Quantum bond vibrations in an acyclic C₇H₉⁻ skeleton

In a Su–Schrieffer–Heeger model without Coulomb terms, 8 π electrons in all, each of spin ½, move on 7 carbon atoms, bonded along 1–2–3–4–5, 2–7, 3–6. The one-electron matrix h has −t on each of the 6 bonds, and each t is the coordinate of its own untruncated oscillator, with the potential (t − 1)²/κ and the quantum ω. In units of an unstrained bond's hopping, κ = 1 and ω = 0.2. Enclose the ground energy E, counted from the free oscillators' zero-point energy.

Bounds are rounded outwards (lower ones down, upper ones up), and both terms of a bond's energy are rounded so as to lower it. The tables' gaps come from the printed numbers.

At t = 1, det(x + h) = x(x⁶ − 6x⁴ + 8x² − 2). The occupied Hückel levels are −2.053, −1.209, −0.570, 0, which before rounding give −7.663. A Lewis structure that doubles 2–7, 3–6, 4–5, at t = 2, gives E ≤ −3·3 = −9.

At any geometry the electrons' energy is at least −tr|X| + μ, with X = h − μ, and tr|X| ≤ tr(A + XA⁻¹X)/2 for every matrix A > 0. That is quadratic in the t's, so H lies above a set of softened harmonic oscillators. For μ = 0 and a diagonal A, each atom adds −A/2. A bond gains −ct², with c the mean of 1/A on its two atoms, and its ground energy is −c/(1 − κc) + (ω/2)(√(1 − κc) − 1).
A = 2.3, as in McClelland's bound, gives E ≥ −7·1.15 − 6(0.7693 + 0.0249) = −12.8152. Better, take A = 1.8 on the four atoms with one bond, 2.5 on the one atom with two bonds and 2.9 on the two atoms with three bonds:
one bond of type 1–2: c = 43/90, 1 − κc = 47/90, energy −0.9149 − 0.0278
three bonds of type 1–3: c = 235/522, 1 − κc = 287/522, energy −0.8189 − 0.0259
one bond of type 2–3: c = 54/145, 1 − κc = 91/145, energy −0.5935 − 0.0208
one bond of type 3–3: c = 10/29, 1 − κc = 19/29, energy −0.5264 − 0.0191
So E ≥ −(4·1.8 + 1·2.5 + 2·2.9)/2 − 1·0.9427 − 3·0.8448 − 1·0.6143 − 1·0.5455 = −12.3869.

From above, relaxing the bonds to t = 1 + κp, with p the bond order, moves the levels to −3.17, −2.17, −1.29, 0, at an elastic cost of 2.828. From the unrounded levels, that determinant gives E ≤ −10.430, and mixing in states with one phonon and one electron–hole pair gives E ≤ −10.471 (20 ms). The unrounded levels' HOMO–LUMO gap goes from 0.570 to 1.288. The tables give upper minus lower bound relative to the upper bound's gain over Hückel, here 2.808. The choice A = |X|, with μ at the Fermi level, makes the inequality exact at one geometry. At the relaxed one its diagonal is 1.46, 2.63, 2.49, 2.26, 1.85, 1.74, 1.46. The first two rows are worked above, and each later bound is a separate certificate with a full matrix A.
A | E ≥ | gap
a number | −12.8152 | 83%
by number of bonds | −12.3869 | 68%
|X| with every t ≈ 1.63 | no bound: the oscillators are unstable | undefined
|X| at the relaxed geometry | −10.715 | 8.7%
optimized (20 ms) | −10.686 | 7.7%

At the relaxed geometry the comparison potential touches the true one and is convex, so for classical nuclei that geometry is the global minimum (to 10⁻⁶ in energy). The optimized A leaves frequencies of 0.33, 0.48, 0.58, 0.66, 0.75, 0.79 times ω. Against the determinant it loses 0.256, 5.4% of that in the potential's minimum and 94.6% in zero-point energy, while the phonon admixture gains 0.041. Uncertified:
bonds | Hückel p | relaxed t | mean t in the lower bound
1–2, 2–7 | 0.66 | 1.68 | 1.66
2–3 | 0.35 | 1.27 | 1.28
3–4 | 0.42 | 1.31 | 1.33
3–6 | 0.84 | 1.91 | 1.86
4–5 | 0.90 | 1.95 | 1.92

one change | range of relaxed t | E ≥, relaxed A | E ≥, optimized A | E ≤ | gap
ω = 0.03 | as above | −10.474 | −10.472 | −10.437 | 1.3%
ω = 0.3 | as above | −10.858 | −10.804 | −10.490 | 11%
ω = 0.5 | as above | −11.142 | −11.029 | −10.524 | 18%
ω = 1 | as above | −11.854 | −11.545 | −10.594 | 32%
κ = 0.1 | 1.03 to 1.09 | −7.970 | −7.970 | −7.939 | 11%
κ = 0.2 | 1.07 to 1.18 | −8.275 | −8.274 | −8.217 | 10%
κ = 0.3 | 1.10 to 1.28 | −8.579 | −8.577 | −8.495 | 9.9%
κ = 1.2 | 1.31 to 2.15 | unstable | −11.290 | −11.043 | 7.3%
κ = 1.5 | 1.36 to 2.44 | unstable | −12.201 | −11.906 | 7.0%